Weighted clusters for the spin-1/2 Heisenberg model on a modulated body-centred cubic lattice, J = (1, −0.2, 0.5, 0.5)

Spins 1/2 sit on an infinite body-centred cubic lattice with a periodic pattern of couplings. Its 3D cell has two sites (A1, A2), and A2(−1,0,−1) is A2 shifted by (−1,0,−1) cells. Each cell's eight bonds form four symmetry classes:
class 1, J₁ = 1: A1–A2, A1–A2(−1,0,−1) (making chains)
class 2, J₂ = −0.2: A1–A2(−1,1,0), A1–A2(0,1,−1) (making chains)
class 3, J₃ = 0.5: A1–A2(−1,0,0), A1–A2(0,0,−1) (making chains)
class 4, J₄ = 0.5: A1–A2(0,1,0), A1–A2(−1,1,−1) (making chains)
H = Σ J Sᵢ·Sⱼ counts each bond once, with ħ = 1. Bound the ground-state energy per site, e.

Bounds are rounded outwards (lower ones down, upper ones up). Unless stated otherwise, gaps and percentages come from the printed numbers.

Let c₁, c₂, c₃, c₄ be the means of ⟨S·S⟩ over each class. Then e = c₁ − 0.2 c₂ + 0.5 c₃ + 0.5 c₄. Adding angular momenta shows −c₂ ≥ −1/4 on a bond, 2c₁ + 2c₃ ≥ −3/2 on a four-arm star (A1, A2, A2(−1,0,0), A2(0,0,−1), A2(−1,0,−1)) and 2c₁ + 2c₄ ≥ −3/2 on a four-arm star (A1, A2, A2(0,1,0), A2(−1,0,−1), A2(−1,1,−1)). Multiplying by 0.2, 0.25 and 0.25 and summing gives e ≥ −0.8000.

Any state bounds e from above. These repeat a unit along the given cell vectors, perhaps with commuting or disjoint gates on top, so that interval arithmetic can evaluate them on the infinite lattice.
optimized unit | repeated by | e ≤
two unentangled spins | (1,0,0) (0,1,0) (0,0,1) | −0.45 + 10⁻⁶
two spins with 8 commuting gates exp(−iθSᶻSᶻ), one a bond, in local axes | (1,0,0) (0,1,0) (0,0,1) | −0.5686
one 16-site cluster | (2,1,0) (1,−1,1) (0,1,2) | −0.5410
one 16-site cluster joined by four 4-site gates | (2,0,0) (0,2,0) (0,0,2) | −0.5683

For Anderson's cluster bound, spread one cell's total couplings, 2 for c₁, −0.4 for c₂, 1 for c₃ and 1 for c₄, over the matching terms in a cluster, to make an operator W. Averaged over its symmetry copies, ⟨W⟩ = 2e in the ground state, so e ≥ λ/2 for its lowest eigenvalue λ. The weights can be tuned, and other terms added with weights that cancel over equivalent places, since neither changes that average. These are six of 50 clusters tried with tuned weights, each the best trade-off of bound and simplicity in its size range, except V, picked as a weaker contrast:
I, A1 with four of its eight neighbours and one further site: A1, A2(−1,0,0), A2(0,0,−1), A1(0,−1,0), A2, A2(−1,0,−1)
II, A1 with six of its eight neighbours and one further site: A1, A2(−1,0,0), A2(0,0,−1), A1(0,−1,0), A2, A2(−1,0,−1), A2(0,1,0), A2(−1,1,−1)
III, A1 with its eight neighbours and two further sites: A1, A2(−1,0,0), A2(0,0,−1), A1(0,−1,0), A2(−1,1,0), A2(0,1,−1), A1(0,1,0), A2, A2(−1,0,−1), A2(0,1,0), A2(−1,1,−1)
IV, A1 with six of its eight neighbours and six further sites: A1, A2(−1,0,0), A2(0,0,−1), A1(0,−1,0), A2(0,1,0), A2(−1,1,−1), A1(0,1,0), A2, A2(−1,0,−1), A1(1,0,0), A1(−1,0,0), A1(0,0,1), A1(0,0,−1)
V, a square with eight of its 22 neighbours and one further site: A1, A2, A1(0,−1,0), A2(−1,0,−1), A2(−1,−1,0), A2(0,−1,−1), A1(0,−2,0), A2(−1,0,0), A2(0,0,−1), A1(1,0,0), A1(−1,0,0), A1(0,0,1), A1(0,0,−1)
VI, A1 with six of its eight neighbours and eight further sites: A1, A2(−1,0,0), A2(0,0,−1), A1(0,−1,0), A2(0,1,0), A2(−1,1,−1), A1(0,1,0), A2, A2(−1,0,−1), A1(1,0,1), A1(−1,0,−1), A1(1,0,0), A1(−1,0,0), A1(0,0,1), A1(0,0,−1)

The table has certified lower bounds on e, with the number of free weights in brackets. The gap is from a row's best bound to the best trial state's energy, relative to that energy's magnitude, 0.5686.
cluster | sites | bonds by class | equal weights | tuned weights | added pair terms | added four-site terms | gap | seconds
I | 6 | 2+2+2+2 | −0.7919 | none free | none free | none free | 39% | <0.1
II | 8 | 2+2+2+4 | −0.7024 | −0.6770 (1) | −0.6501 (3) | none free | 14% | 0.3
III | 11 | 4+4+4+4 | −0.7156 | −0.6615 (4) | −0.6400 (11) | −0.6397 (28) | 13% | 2
IV | 13 | 8+6+6+4 | −0.7473 | −0.6470 (5) | −0.6308 (13) | not run | 11% | 2
V | 13 | 6+4+8+2 | −0.8183 | −0.7727 (4) | −0.7429 (11) | not run | 31% | 1
VI | 15 | 10+6+6+6 | −0.7012 | −0.6340 (7) | −0.6264 (20) | not run | 10% | 19
On VI, tuned weights close 51% of the gap from −0.7012 and added pair terms 5.7%. The 11 sites of III beat the 13 of V by 0.1032.

Number the sites of VI from 1 to 15. Each row's terms share its weight evenly.
for | terms | equal weight | mean in a ground state of that W | tuned weight
c₁ | 1–8, 1–9 | 0.4 | −0.310 | 1.5
c₁ | 2–13, 2–14, 3–12, 3–15 | 0.8 | −0.465 | 0.17
c₁ | 5–7, 6–7 | 0.4 | −0.451 | 0.03
c₁ | 8–10, 9–11 | 0.4 | −0.358 | 0.3
c₂ | 2–4, 3–4 | −2/15 | −0.108 | −0.14
c₂ | 5–12, 5–14, 6–13, 6–15 | −4/15 | −0.083 | −0.26
c₃ | 1–2, 1–3 | 1/3 | −0.232 | 0.72
c₃ | 8–12, 8–14, 9–13, 9–15 | 2/3 | −0.291 | 0.28
c₄ | 1–5, 1–6 | 1/3 | −0.283 | 0.84
c₄ | 4–8, 4–9 | 1/3 | −0.340 | 0.18
c₄ | 5–10, 6–11 | 1/3 | −0.420 | −0.02
Equal weights let c₁ be −0.465 on 2–13 but −0.310 on the equivalent 1–8. Tuning gives these two terms the weights 0.043 and 0.75, and both means become −0.392 in a mixture of the tuned W's lowest states. For total Sᶻ = 1/2, 3/2, 5/2, 7/2, 9/2, W's lowest levels are −1.2679, −1.2679, −1.2511, −1.2247, −1.1840, and no other sector goes below the least of them. With these rounded weights, interval Cholesky factorization proves W ≥ −1.2680, so e ≥ −0.6340.

That optimum still tells apart operators that the lattice makes equivalent. Added terms equalize the sets (a), (b) and (c) in turn, each the best of up to four tried, using seven of the 13 further free weights.
set | added terms | mean just before its turn | weight
(a) | S·S on 1–12, 1–13, 1–14, 1–15 | 0.177 | −0.651
(a) | S·S on 2–8, 2–9, 3–8, 3–9 | 0.201 | 0.563
(a) | S·S on 10–12, 10–14, 11–13, 11–15 | 0.212 | 0.088
(b) | S·S on 1–10, 1–11 | 0.220 | −0.213
(b) | S·S on 5–6 | 0.189 | −0.15
(b) | S·S on 8–9 | 0.229 | 0.327
(b) | S·S on 12–15, 13–14 | 0.215 | 0.036
(c) | S·S on 1–4 | 0.197 | −0.236
(c) | S·S on 1–7 | 0.215 | 0.04
(c) | S·S on 5–8, 6–9 | 0.208 | 0.196
The eleven earlier weights are now 1.846, 0.073, 0.048, 0.033, −0.083, −0.317, 0.988, 0.012, 1.101, −0.059, −0.042. With this rounding, W ≥ −1.2537, so e ≥ −0.6269, a gain of 0.0071. With unrounded weights, the three steps bring 60%, 29% and 11% of the gain. The table's −0.6264 comes from a separate certificate, with all 20 free weights tuned to seven decimals.

The best lower bound is the table's entry for VI with added pair terms, whose certificate isn't printed. So −0.6264 ≤ e ≤ −0.5686, which is 0.1186 to 0.1764 below the unentangled state's −0.45. Diagonalizing 20 sites with periods (2,−1,0) (1,2,0) (0,0,2) gives an uncertified −0.6151.
uncertified mean | optimum of cluster VI | best trial state | difference × coefficient in e
c₁ | −0.3918 | −0.3538 | 0.0380
c₂ | −0.1171 | −0.1691 | 0.0104
c₃ | −0.2458 | −0.2487 | −0.0015
c₄ | −0.2701 | −0.2487 | 0.0107
The last column adds up to 0.0576, which differs from cluster VI's gap of 0.0578 owing to rounding.

Retuning cluster IV, without added terms, at other values of J₃ gives these bounds, beside its uncertified means:
J₃ | e ≥ | c₁ | c₂ | c₃ | c₄
−0.1 | −0.6336 | −0.42 | 0.20 | 0.17 | −0.30
0.1 | −0.6040 | −0.45 | 0.17 | 0.10 | −0.27
0.3 | −0.6114 | −0.45 | 0.03 | −0.12 | −0.24
0.7 | −0.6999 | −0.39 | −0.13 | −0.30 | −0.25
0.9 | −0.7647 | −0.37 | −0.15 | −0.34 | −0.24
1.3 | −0.9119 | −0.33 | −0.16 | −0.39 | −0.22
Used as a trial state at another J₃, the original ground state has energy e + (c₃)(J₃ − 0.5), which can't be below that row's bound. Since e ≤ −0.5686, J₃ = 1.3 gives c₃ ≥ (−0.9119 + 0.5686)/0.8 ≥ −0.430 and J₃ = 0.1 gives c₃ ≤ (−0.6040 + 0.5686)/(−0.4) ≤ 0.089.